Three lower bounds compared for a Coulomb-plus-quadratic potential in five dimensions

(a) A particle in five dimensions has H = −∇² + V with V = r²/4 − 1/r (ħ²/2m = 1). E₀ is its lowest energy. Bound E₀ by a solvable potential, by a factorization and by Temple's inequality.
(b) As in (a), with V = r²/4 − 2/r.

Bounds are rounded outwards (lower ones down, upper ones up), and energy variances are rounded up. Gaps, percentages and ratios of misses come from the rounded numbers as printed.

(a) The ground state has no node, so work among radial states. Here ∇²ψ = ψ″ + 4ψ′/r, with weight r⁴.

The isotonic potential V₀ = r²/4 − 11/(16r²) has levels eₙ = (1/2)(4n + 9/2). Since
  r²(V − V₀ + 4/11) = 4r²/11 − r + 11/16 = (4/11)(r − 11/8)² ≥ 0
min–max gives E₀ ≥ 9/4 − 4/11 = 83/44.

For real W(r), integrating ‖ψ′ + Wψ‖² by parts gives H = A†A + U, with A = d/dr + W and U = V + div W − W², where div W = W′ + 4W/r (it is enough to treat ψ that vanish near r = 0). As A†A ≥ 0, E₀ ≥ inf U, and a number lies under U if the difference can be written with no negative term. With W = br + a, U = (1/4 − b²)r² − 2abr + 5b − a² + (4a − 1)/r, and inf U is largest near a = 0.250 and b = 0.444. For W = 7r/16 + 1/4,
  div W = 35/16 + 1/r and W² = 49r²/256 + 7r/32 + 1/16
  U = 15r²/256 − 7r/32 + 17/8
  U − 461/240 = 15r²/256 − 7r/32 + 49/240 = (15/256)(r − 28/15)² ≥ 0
so E₀ ≥ 461/240 > 1.920.

Let E₁ be the next level in this sector. The isotonic potential V₀ = r²/4 − 5/(4r²) has levels eₙ = (1/2)(4n + 4). Since
  r²(V − V₀ + 1/5) = r²/5 − r + 5/4 = (1/5)(r − 5/2)² ≥ 0
min–max gives E₁ ≥ 4 − 1/5 = 19/5. If E₁ ≥ ρ, then (H − E₀)(H − ρ) ≥ 0, so a state of mean energy η < ρ and variance σ² gives Temple's bounds η − σ²/(ρ − η) ≤ E₀ ≤ η.

For ψ = (1 + 3r)φ with φ = e^(−3r/2), (H − 2)ψ = (3r³/4 + r²/4 − 51r/4 + 79/4 − 7/r)φ. Averaging over the normalized φ², ⟨rⁿ⁺¹⟩/⟨rⁿ⟩ = (n + 5)/3, so ⟨1/r²⟩ = 3/4, ⟨1/r⟩ = 3/4, ⟨r⟩ = 5/3, ⟨r²⟩ = 10/3, ⟨r³⟩ = 70/9, ⟨r⁴⟩ = 560/27, ⟨r⁵⟩ = 560/9 and ⟨r⁶⟩ = 5600/27. Then
  ‖ψ‖² = ⟨9r² + 6r + 1⟩ = 30 + 10 + 1 = 41
  (ψ, (H − 2)ψ) = ⟨9r⁴/4 + 3r³/2 − 38r² + 93r/2 − 5/4 − 7/r⟩ = 140/3 + 35/3 − 380/3 + 155/2 − 5/4 − 21/4 = 8/3
  ‖(H − 2)ψ‖² = ⟨9r⁶/16 + 3r⁵/8 − 305r⁴/16 + 93r³/4 + 2591r²/16 − 4057r/8 + 9097/16 − 553/(2r) + 49/r²⟩ = 350/3 + 70/3 − 10675/27 + 1085/6 + 12955/24 − 20285/24 + 9097/16 − 1659/8 + 147/4 = 7769/432
so η = 2 + (8/3)/41 = 254/123 and σ² = (7769/432)/41 − (8/123)² < 0.435. Thus E₀ ≥ 254/123 − 0.435/(19/5 − 254/123) > 1.814.

So 1.920 ≤ E₀ ≤ 2.066, a gap of 10% of the kinetic energy (1.40). Numerically (uncertified) E₀ ≈ 1.9492. On the same scale the lower bounds 1.886, 1.920 and 1.814 miss it by 4.5%, 2.1% and 9.7%, and the upper by 8.3%. Here the factorization comes 0.0632/0.0292 ≈ 2.2 times closer than the solvable potential.

(b) The isotonic potential V₀ = r²/4 − 5/(4r²) has levels eₙ = (1/2)(4n + 4). Since
  r²(V − V₀ + 4/5) = 4r²/5 − 2r + 5/4 = (4/5)(r − 5/4)² ≥ 0
min–max gives E₀ ≥ 2 − 4/5 = 6/5.

With W = br + a, U = (1/4 − b²)r² − 2abr + 5b − a² + (4a − 2)/r, and inf U is largest near a = 0.500 and b = 0.389. For W = 2r/5 + 1/2,
  div W = 2 + 2/r and W² = 4r²/25 + 2r/5 + 1/4
  U = 9r²/100 − 2r/5 + 7/4
  U − 47/36 = 9r²/100 − 2r/5 + 4/9 = (9/100)(r − 20/9)² ≥ 0
so E₀ ≥ 47/36 > 1.305.

With the same comparison to V₀ = r²/4 − 5/(4r²), min–max gives E₁ ≥ 4 − 4/5 = 16/5.

For ψ = φ = e^(−5r/4), (H + 25/16)ψ = (r²/4 + 3/r)φ. Averaging over the normalized φ², ⟨rⁿ⁺¹⟩/⟨rⁿ⟩ = 2(n + 5)/5, so ⟨1/r²⟩ = 25/48, ⟨1/r⟩ = 5/8, ⟨r⟩ = 2, ⟨r²⟩ = 24/5 and ⟨r⁴⟩ = 5376/125. Then
  (ψ, (H + 25/16)ψ) = ⟨r²/4 + 3/r⟩ = 6/5 + 15/8 = 123/40
  ‖(H + 25/16)ψ‖² = ⟨r⁴/16 + 3r/2 + 9/r²⟩ = 336/125 + 3 + 75/16 = 20751/2000
so η = −25/16 + 123/40 = 121/80 and σ² = 20751/2000 − (123/40)² = 7359/8000. Thus E₀ ≥ 121/80 − (7359/8000)/(16/5 − 121/80) = 17413/18000 > 0.967.

So 1.305 ≤ E₀ ≤ 1.513, a gap of 13% of the kinetic energy (1.60). Numerically (uncertified) E₀ ≈ 1.3559. On the same scale the lower bounds 1.200, 1.305 and 0.967 miss it by 9.7%, 3.2% and 24%, and the upper by 9.8%. Here the factorization comes 0.1559/0.0509 ≈ 3.1 times closer than the solvable potential.